Frustrating spins 1/2 on a tetrahedron with a bridging site beside each edge

All 10 sites have spin s = 1/2. H = Σ J Sᵢ·Sⱼ over 18 bonds:
J = 2 on 2–5, 2–8, 2–9, 3–6, 3–8, 3–10, 4–7, 4–9, 4–10
J = 1 on 1–2, 1–3, 1–4
J = x on 1–5, 1–6, 1–7, 2–3, 2–4, 3–4
As x rises from 0, bound the first point x* at which the ground state's total spin changes.

Bounds are rounded outwards (lower ones down, upper ones up), and the intercepts and slopes of the states' lines are rounded up. Percentages come from the printed bounds.

Write H = A + xB. For x ≤ 0, Lieb–Mattis applies to the sublattices {1,5…10} and {2,3,4}, of spins 7×1/2 = 7/2 and 3×1/2 = 3/2, so S = 2. Let E be the lowest energy with S = 2, and F that of the other 5 sectors. Certified diagonalization (<0.1 s) gives, at x = 0:
S | multiplets | energy ≥ | slope ⟨B⟩ ≤
0 | 42 | −6.108 | −0.008
1 | 90 | −7.040 | 0.661
2 | 75 | −7.830 | 1.190
3 | 35 | −4.427 | 1.350
4 | 9 | 0.056 | 1.491
5 | 1 | 5.249 | 1.501

Split B into solvable pieces, with S(…) summing spins:
  S₁·S(5,6,7) ≥ −(1/2)×(3/2 + 1) = −1.25
  0.5 S(2,3,4)² ≥ 0.5×(1/2)×(3/2) = 0.375
Subtract the squares' s(s+1) terms, 1.5×0.75 = 1.125. So B ≥ −1.25 + 0.375 − 1.125 = −2. By Weyl, F ≥ −7.04 − 2x while E's state at x = 0 gives E ≤ −7.829 + 1.19x, so x* ≥ 0.789/3.19 ≥ 0.247.

E and F are concave, so they lie above their chords and below their states' lines ⟨A⟩ + x⟨B⟩. The spin holds while one of E's lines is under F's chords, and has changed once one of F's lines is under E's chords. A coarse scan first finds the spin changed at x = 1, so start there.
x = 1: E ≥ −6.775 with line −7.643 + 0.869x, and F ≥ −7.381 (S = 1) with line −6.584 − 0.795x.
  −7.829 + 1.19x minus F's chord is −0.789 at 0 and 0.742 at 1, so x* ≥ 1×0.789/1.531 ≥ 0.51.
  −6.584 − 0.795x minus E's chord is 1.246 at 0 and −0.604 at 1, so x* ≤ 1×1.246/1.85 ≤ 0.68.
x = 0.6: E ≥ −7.158 with line −7.778 + 1.035x, and F ≥ −7.072 (S = 1) with line −6.621 − 0.75x.
  [0, 0.6] is safe: at worst, at 0.6, −7.157 < −7.072.
  −7.778 + 1.035x minus F's chord is −0.085 at 0.6 and 0.638 at 1, so x* ≥ 0.6 + 0.4×0.085/0.723 ≥ 0.6470.
  −6.621 − 0.75x minus E's chord is 0.087 at 0.6 and −0.596 at 1, so x* ≤ 0.6 + 0.4×0.087/0.683 ≤ 0.6510.
x = 0.653: E ≥ −7.1035 with line −7.7672 + 1.0165x, and F ≥ −7.1116 (S = 1) with line −6.6177 − 0.7562x.
  −7.7672 + 1.0165x minus F's chord is −0.0853 at 0.6 and 0.0081745 at 0.653, so x* ≥ 0.6 + 0.053×0.0853/0.0934745 ≥ 0.6483.
  −6.6177 − 0.7562x minus E's chord is 0.08658 at 0.6 and −0.0079986 at 0.653, so x* ≤ 0.6 + 0.053×0.08658/0.0945786 ≤ 0.6486.

So 0.6483 ≤ x* ≤ 0.6486. The width is 0.046% of the lower end, and Weyl's bound reached 38% of that end. To first order in x, S = 0 would cross at (−6.108 + 7.83)/(1.19 + 0.008) ≈ 1.44. Classical spins start to cant near 0.667. Further diagonalization finds a ground state with S = 1 at x = 0.65, 1, 1.5, 2, 3, 5 and 10.